Shooting with a truncated series for a quadratic-plus-sextic potential in three dimensions

(a) A particle in three dimensions has H = −∇² + V with V = r⁶/4 + 4r² (ħ²/2m = 1). E₀ is its lowest energy. Enclose E₀ with a few terms of a Taylor series.
(b) As in (a), with V = r⁶/2 + 4r².

Bounds are rounded outwards (lower ones down, upper ones up). Gaps and percentages come from the rounded numbers as printed.

(a) The ground state has no node, so work among radial states. Here ∇²ψ = ψ″ + 2ψ′/r, with weight r².

Solve (H − E)Pφ = 0 by a series P = Σcₙrⁿ with c₀ = 1, and cut it off, leaving (H − E)Pφ = Rφ. If P > 0 and R ≥ 0, Barta's inequality gives E₀ ≥ E. If R ≤ 0 up to a first zero of P, then Pφ cut off there is a trial state, and E₀ ≤ E.

With E = 6 and φ = e^(−r²), n(n + 1)cₙ = (4n − 8)cₙ₋₂ + (1/4)cₙ₋₈. So c₂ = 0/6 = 0 and c₄ = 0/20 = 0. Stopping there,
  P = 1 > 0
  R = r⁶/4 ≥ 0
so E₀ ≥ 6.

With E = 32/5 and φ = e^(−3r²/4), n(n + 1)cₙ = (3n − 79/10)cₙ₋₂ + (7/4)cₙ₋₄ + (1/4)cₙ₋₈. So c₂ = (−19/10)/6 = −19/60 and c₄ = (−779/600 + 7/4)/20 = 271/12000. Stopping there,
  P(3) = 1 − 57/20 + 7317/4000 < 0
  −R = −271r¹⁰/48000 + 19r⁸/240 − 13897r⁶/48000 + 13043r⁴/40000 = r⁴(r² − 5/2)²(163/3200 − 271r²/48000) + 29r⁶/64000 + 2469r⁴/320000 ≥ 0 up to r = 3
so E₀ ≤ 32/5 = 6.4.

So 6.00 ≤ E₀ ≤ 6.40, a gap of 6.3% of the zero-point energy. Numerically (uncertified) E₀ ≈ 6.313. On the same scale the lower bound misses it by 5.0%, and the upper by 1.4%.

(b) With E = 25/4 and φ = e^(−3r²/2), n(n + 1)cₙ = (6n − 37/4)cₙ₋₂ − 5cₙ₋₄ + (1/2)cₙ₋₈. So c₂ = (11/4)/6 = 11/24 and c₄ = (649/96 − 5)/20 = 169/1920. Stopping there,
  P = 169r⁴/1920 + 11r²/24 + 1 > 0
  R = 169r¹⁰/3840 + 11r⁸/48 + 23r⁶/384 + 161r⁴/2560 ≥ 0
so E₀ ≥ 25/4 = 6.25.

With E = 20/3 and φ = e^(−3r²/4), n(n + 1)cₙ = (3n − 49/6)cₙ₋₂ + (7/4)cₙ₋₄ + (1/2)cₙ₋₈. So c₂ = (−13/6)/6 = −13/36 and c₄ = (−299/216 + 7/4)/20 = 79/4320. Stopping there,
  P(2) = 1 − 13/9 + 79/270 < 0
  −R = −79r¹⁰/8640 + 13r⁸/72 − 9193r⁶/17280 + 11719r⁴/25920 = r⁴(r² − 5/3)²(389/2592 − 79r²/8640) + r⁴(8221/233280 − 329r²/51840) ≥ 0 up to r = 2
so E₀ ≤ 20/3 < 6.67.

So 6.25 ≤ E₀ ≤ 6.67, a gap of 6.4% of the zero-point energy. Numerically (uncertified) E₀ ≈ 6.537. On the same scale the lower bound misses it by 4.4%, and the upper by 2.0%.